Second-order bounds on the occupation of 3b₃u in cyclic S₂N₂

S₂N₂ is a rhombus with S on the y axis and N on the z axis. It has S–N = 1.67 Å and ∠NSN = 90°. Ĥ is the Coulomb Hamiltonian of 18 electrons (28 more are frozen) in 12 orbitals: 4b₂u² 6ag² 2b₃g² 7ag² 2b₃u² 5b₂u² 4b₁u² 2b₁g² 1b₂g² of Hartree–Fock (RHF) in cc-pVDZ, and the lowest 3 of the 5 virtual combinations closest to the STO-3G space. Its rounded integrals define a finite-basis problem, not the continuum one. Energies are in Eh, with totals counted from E(RHF) = −903.806 Eh. The Fock levels are 4b₂u −0.997 (80% on S), 6ag −0.724 (65% on S), 2b₃g −0.656 (54% on N), 7ag −0.619 (64% on N), 2b₃u −0.617 (57% on S), 5b₂u −0.469 (70% on S), 4b₁u −0.448 (91% on N), 2b₁g −0.388 (100% on S), 1b₂g −0.387 (100% on N), 3b₃u 0.087 (57% on N), 5b₁u 0.224 (71% on S) and 6b₂u 0.355 (51% on S). Percentages are uncertified weights of orbitals on sets of like atoms and, below, of vectors in excitations i → a of the RHF determinant (only the largest are listed).

ψ is the lowest of 2082 ¹Ag states (in D₂h), and A is the occupation of 3b₃u, the number of electrons in that orbital. Operators are projected on these states. Enclose ⟨A⟩ in ψ with a width quadratic in the error of the trial states φ: the normalized Møller–Plesset wavefunctions through a given order. A sharp floor under the second level may be used. Bounds are rounded outwards. Widths are taken from the printed bounds; other table entries, intermediate steps and diagnostics use unrounded values.

As exceptions, shares of the width and ratios quoted in the text come from the printed numbers. The bound s on the sine of φ's angle to ψ is rounded up.

The one-electron matrix of A has the rounded eigenvalues 0 (×11), 1. Filling the unrounded ones from either end with 9 pairs gives A₋ = 0 ≤ A ≤ A₊ = 2. The second ¹Ag level (41% 4b₁u → 5b₁u), rounded down, is β = 0.219. A verified Cholesky factorization of Ĥ − β plus a rank-one term proves that only ψ lies below it (this step needs the whole matrix, and is not timed below). Let E and a be the means in φ, r = (Ĥ − E)φ, σ = ‖r‖ and f = (A − a)φ. By Temple and Eckart, the sine of φ's angle to ψ is at most s = σ/√(σ² + (β − E)²).

For x ⊥ φ, subtracting [Ĥ, |x⟩⟨φ| − |φ⟩⟨x|] from A leaves ⟨A⟩ unchanged since ψ is an eigenstate (the hypervirial theorem). In φ, the mean becomes a′ = a − 2⟨r, x⟩ and the spread ρ = ‖f − Kx‖, where K is Ĥ − E projected off φ. Splitting ψ along and across φ then puts ⟨A⟩ between a′ ∓ 2sρ + s²(A∓ − a′ ∓ 2σ‖x‖), and solving Kx ≈ f removes the term linear in s.

Order 4 has E = −0.0918 and σ = 0.008782, so s = 0.008782/√(0.008782² + 0.3108²) ≈ 0.0283. It has a = 0.13490, ‖f‖ = 0.4722 and ⟨r, f⟩ = −0.00119. On f, K has mean 0.74053 and root mean square 0.82340, so the best multiple is x = (0.74053/0.82340²) f = 1.09 f, with ρ = 0.4722×√(1 − (0.74053/0.82340)²) ≈ 0.206. With x minimizing ρ among m vectors f, Kf, …:
m | ms | ρ | ‖x‖ | a′ | 2sρ | lower | upper
0 | – | 0.472 | 0 | 0.13490 | 0.0267 | 0.108 | 0.164
1 | 8 | 0.206 | 0.516 | 0.13751 | 0.0117 | 0.125 | 0.151
2 | 18 | 0.106 | 0.716 | 0.14000 | 0.00601 | 0.133 | 0.148
4 | 29 | 0.0389 | 0.829 | 0.14147 | 0.00220 | 0.1391 | 0.1452
8 | 42 | 0.00591 | 0.864 | 0.14197 | 0.000334 | 0.1415 | 0.1438
16 | 62 | 8.78×10⁻⁵ | 0.866 | 0.14199 | 4.96×10⁻⁶ | 0.1418 | 0.1435

At m = 16 the bounds are 0.14199 − 4.96×10⁻⁶ − 0.000798×(0.142 + 0.015) and 0.14199 + 4.96×10⁻⁶ + 0.000798×(1.858 + 0.015). The two terms in ρ are then 0.58% of the width, against 95% at m = 0. The last x is 76% 1b₂g² → 3b₃u², 6.3% 2b₁g² → 3b₃u² and 6.2% 2b₃u → 3b₃u, and its largest contributions to a′ − a are 0.0043 (1b₂g² → 3b₃u²) and 0.00056 (2b₃u → 3b₃u).

Diagonalization gives 0.1422691, from which these errors are counted. Each row uses the first m within 15% of its best width, and the last column divides its width by 0.142, the distance from RHF's 0 to the uncertified true 0.142 (A₋ or A₊ marks a bound no better than that):
φ | dimension | σ | s | error of a | of the last a′ | width at m = 0 | m used | lower | upper | relative width
RHF | 1 | 0.321 | 0.826 | −0.14 | −0.14 | 1.4 | 0 | A₋ | 1.4 | 9.9
order 1 | 66 | 0.116 | 0.361 | −0.071 | −0.021 | 0.57 | 8 | 0.08 | 0.39 | 2.2
order 2 | 1014 | 0.0421 | 0.135 | −0.034 | −0.0045 | 0.26 | 8 | 0.131 | 0.175 | 0.31
order 3 | 2082 | 0.0185 | 0.0595 | −0.016 | −0.0011 | 0.12 | 16 | 0.1405 | 0.1479 | 0.052
order 4 | 2082 | 0.00878 | 0.0283 | −0.0074 | −0.00028 | 0.056 | 16 | 0.1418 | 0.1435 | 0.012
order 6 | 2082 | 0.00213 | 0.00686 | −0.0017 | −1.7×10⁻⁵ | 0.015 | 16 | 0.142243 | 0.142341 | 0.00069
order 8 | 2082 | 0.000518 | 0.00167 | −0.00034 | −9.0×10⁻⁷ | 0.0033 | 16 | 0.1422675 | 0.1422737 | 4.4×10⁻⁵

For RHF the commutator gains less than 15%. From order 1 to order 8, s falls 220-fold, the plain width 170-fold and the corrected one 50000-fold. The largest changes of occupation from RHF are 2b₁g −0.025, 1b₂g −0.105, 3b₃u +0.142, 5b₁u +0.024 and 6b₂u +0.029 (uncertified).

Changing S–N from 1.67 Å, with new orbitals, order 8 gives:
S–N | RHF | range | s | m | ρ | a′ | lower | upper
1.50 Å | 0 | [0, 2] | 0.00051 | 16 | 2.0×10⁻⁵ | 0.0795362 | 0.0795362 | 0.0795368
1.80 Å | 0 | [0, 2] | 0.0046 | 16 | 0.00023 | 0.214717 | 0.214710 | 0.214757
2.00 Å | 0 | [0, 2] | 0.031 | 16 | 0.00053 | 0.3558 | 0.3553 | 0.3574

So ⟨A⟩ rises at each step from 1.50 Å to 2.00 Å.